An image state above a dielectric film in a pressing field

A film of thickness d = 10 and permittivity 11/9 lies on a metal, so v = 0.025/z + 0.2475Σ (−0.1)ⁿ⁻¹/(z + 10n) over n ≥ 1. In atomic units H = −½ d²/dz² + V on the continuum z > 0, with a hard wall at 0 and V = −v + 0.0002z. Enclose E, the second level.

Bounds are rounded outwards (lower ones down, upper ones up), and coefficients so as to raise the parabola. Gaps and percentages come from the printed numbers.

Near 0, v ≈ 0.025/z + 0.02359, and far out v ≈ 0.25/z − (45/22)/z². Since V ≥ −0.25/z, the Coulomb level with one node, n = 2, gives E ≥ −0.25²/(2·2²) = −1/128. V is concave in z², so it lies below the parabola −0.005234 + 0.000005282z² that touches at z = 33. Its frequency is ω = √0.000010564, so E ≤ −0.005234 + 3.5ω ≤ 0.006142.

Some values, each from the unrounded v:
z | z·v | V | parabola
0.9 | 0.0444 | −0.0492 | −0.00523
3 | 0.0791 | −0.0258 | −0.00519
7 | 0.121 | −0.0159 | −0.00498
10 | 0.141 | −0.0121 | −0.00471
20 | 0.179 | −0.00493 | −0.00312
30 | 0.197 | −5.64e-4 | −4.80e-4
40 | 0.208 | 0.00280 | 0.00322
70 | 0.224 | 0.0108 | 0.0206
100 | 0.231 | 0.0177 | 0.0476

Temple's E ≥ ⟨H⟩ − variance/(ρ − ⟨H⟩) needs a floor ρ under all but two levels. Counting nodes in a staircase below V gives ρ = 0.00879.

Lehmann's and Ritz's bounds from z (1 + (α − 0.025)z)exp(−αz), with a geometric sequence of α chosen afresh in each row. The moments (uncertified) are Ritz's, and the variance is that of the mixture with the highest Temple bound. Gaps are relative to the last ⟨v⟩.
functions | first α | ratio | ⟨z⟩ | ⟨v⟩ | variance | lower | upper | gap/⟨v⟩ | seconds, given the α
2 | 0.11 | 1.2 | 31.3 | 0.00808 | 3.5e-6 | 0.00304 | 0.00374 | 0.086 | 0.01
3 | 0.12 | 1.3 | 30.4 | 0.00802 | 6.7e-7 | 0.00345 | 0.00359 | 0.017 | 0.01
4 | 0.1 | 1.2 | 29.4 | 0.00816 | 3.9e-7 | 0.003502 | 0.003536 | 0.0042 | 0.01
6 | 0.08 | 1.2 | 29.4 | 0.00814 | 1.6e-7 | 0.0035262 | 0.0035299 | 4.5e-4 | 0.02
9 | 0.1 | 1.2 | 29.4 | 0.00815 | 3.5e-10 | 0.003527948 | 0.003528007 | 7.2e-6 | 0.02
13 | 0.08 | 1.2 | 29.4 | 0.00815 | 3.3e-11 | 0.0035279974 | 0.0035280026 | 6.4e-7 | 0.03

So 0.0035279974 ≤ E ≤ 0.0035280026. Half of the variance comes from z < 9.0 with two functions, and from z < 77 with 13. Relative to ⟨v⟩, the earlier lower bound falls short of the best upper one by 139% (Coulomb).

Some low levels:
level | parabola | lower | upper
1 | −0.0029 | −0.0051558 | −0.0051557
2 | 0.006142 | 0.0035279 | 0.0035281
3 | 0.011713 | 0.0089593 | 0.0089597
4 | 0.016145 | 0.0132668 | 0.0132693